Closed-form bounds for a 16-site piece of the square lattice in the Hubbard model

The sites, with one orbital each, lie on a square grid:

     1   2
 3   4   5       6   7
 8   9  10  11  12  13
        14      15  16

The 20 nearest-neighbour bonds are 1–2, 3–4–5, 6–7, 8–9–10–11–12–13, 15–16, 1–4, 2–5, 3–8, 4–9, 5–10, 6–12, 7–13, 10–14, 12–15 and 13–16. The Hamiltonian is H = −t Σ hᵢⱼ + U Σ nᵢ↑nᵢ↓, where hᵢⱼ = Σσ (c†ᵢσ cⱼσ + h.c.) hops along a bond. Here t = 1 and U = 2, so energies are in units of t.

We bracket E₀, the lowest energy of this finite lattice model with 16 electrons, from the bond graph and its spectrum. Working figures are rounded, while bounds come from interval arithmetic.

Bounds are rounded outwards (lower ones down, upper ones up), and working figures to the nearest. Gaps and percentages come from the printed bounds, and a percentage after “at least” is rounded down.

The graph is bipartite, with the nine sites 1, 3, 5, 6, 9, 11, 13, 14 and 15 on one sublattice and seven on the other, so by Lieb's theorem the ground state has spin 1. Its adjacency matrix A has four zero eigenvalues, and the others are ±x, where y = x² solves y⁶ − 20y⁵ + 144y⁴ − 464y³ + 707y² − 476y + 108 = 0. So x = 2.793, 2.517, 1.553, 1.414, 1 and 0.673. Dropping the repulsion gives E₀ ≥ −2Σx ≥ −19.901.

At half filling the repulsion equals Σ(nᵢ − 1)². Give each site all of its repulsion and half of each hop. Its d neighbours act as one orbital with hopping √d/2, so that star's lowest energy is 0.5 − √(0.25 + d). With one of degree 1, nine of degree 2, three of degree 3 and three of degree 4, E₀ ≥ −0.6181 − 9×1.0000 − 3×1.3028 − 3×1.5616 = −18.2113.

Langer and Mattis's bound splits H − 8 by spin, into two copies of Tσ + 0.5Σsᵢ(nᵢσ − ½), where Tσ is one spin's hopping and sᵢ = 2nᵢ,−σ − 1 = ±1 is conserved. With s the diagonal matrix of those signs, each is at least −½tr√(A² + 0.25 − 0.5(As + sA)). Changing sign on one sublattice reverses only the last term, so by concavity it can be dropped:
E₀ ≥ 8 − tr√(A² + 0.25) ≈ 8 − 2(2.837 + 2.566 + 1.632 + 1.500 + 1.118 + 0.838) − 4×0.5 = −14.982, and the certified bound is E₀ ≥ −14.983.

Counting closed walks avoids the eigenvalues. From tr A² = 40, Jensen's inequality gives E₀ ≥ 8 − 16√(5/2 + 0.25) ≥ −18.533. The graph has 20 bonds, 36 two-bond paths, 60 three-bond paths, 15 three-armed stars, five 4-cycles, 18 tailed 4-cycles and three 6-cycles, so tr A⁴ = 2×20 + 4×36 + 8×5 = 224 and tr A⁶ = 2×20 + 12×36 + 6×60 + 12×15 + 48×5 + 12×18 + 12×3 = 1504. The Gauss rule with these moments of y = x² has nodes at the roots of 31y² − 236y + 156, 0.7313 and 6.8816, with weights 11.3987 and 4.6013. It can only overestimate √(y + 0.25), whose fourth derivative is negative, so E₀ ≥ −15.580, which recovers 83% of the 3.550 that Jensen lost.

For upper bounds, let the two spins fill the negative levels of −A with opposite staggered potentials ±Δ. At Δ = 0.5, with ω = √(x² + Δ²), each eigenvalue ±x contributes −x²/ω to the hopping energy and Δ/ω to the total staggered moment.

x | eigenvalues | ω | x²/ω | Δ/ω
2.793 | 2 | 2.837 | 2.750 | 0.176
2.517 | 2 | 2.566 | 2.469 | 0.195
1.553 | 2 | 1.632 | 1.478 | 0.306
1.414 | 2 | 1.500 | 1.333 | 0.333
1.000 | 2 | 1.118 | 0.894 | 0.447
0.673 | 2 | 0.838 | 0.540 | 0.597
0.000 | 4 | 0.500 | 0.000 | 1.000

The hopping energy is −18.928, and the moment per site is m = 0.5068. Each site's double occupancy is (1 − mᵢ²)/4, and uneven moments only lower the total, so this spin-density wave's repulsion is at most 8(1 − m²) ≈ 5.945, and E₀ ≤ −12.983. A self-consistent unrestricted determinant reaches −13.072, with |n↑ − n↓| = 0.75 (14), 0.59 (1, 3), 0.56 (2, 8), 0.55 (5, 9), 0.48 (4, 11), 0.47 (6, 15), 0.46 (13), 0.38 (7, 16), 0.30 (12) and 0.25 (10) on the sites in brackets.

A product of singlets puts the two-electron ground state on 2–5, 3–8, 4–9, 7–13, 10–14, 11–12 and 15–16 (1 − √5 = −1.2361 each), and leaves one electron on each of sites 1 and 6. The other 13 bonds average to zero, so E₀ ≤ −8.652.

With the unrestricted determinant, −14.983 ≤ E₀ ≤ −13.072, a gap of 15% of that state's binding energy from separate sites. A matrix-product state of bond dimension 200 reaches −13.780, so at least 37% of that gap is on the upper side. Redoing the closed-form constructions at other U gives:

U | E₀ ≥ | ≤ spin-density wave | ≤ product of singlets | gap to the best of these
0.5 | −18.472 | −18.044 | −12.358 | 2.4%
1 | −17.183 | −16.247 | −10.930 | 5.8%
4 | −11.748 | −8.542 | −5.798 | 38%
8 | −7.956 | −4.776 | −3.304 | 67%
16 | −4.635 | −2.470 | −1.723 | 88%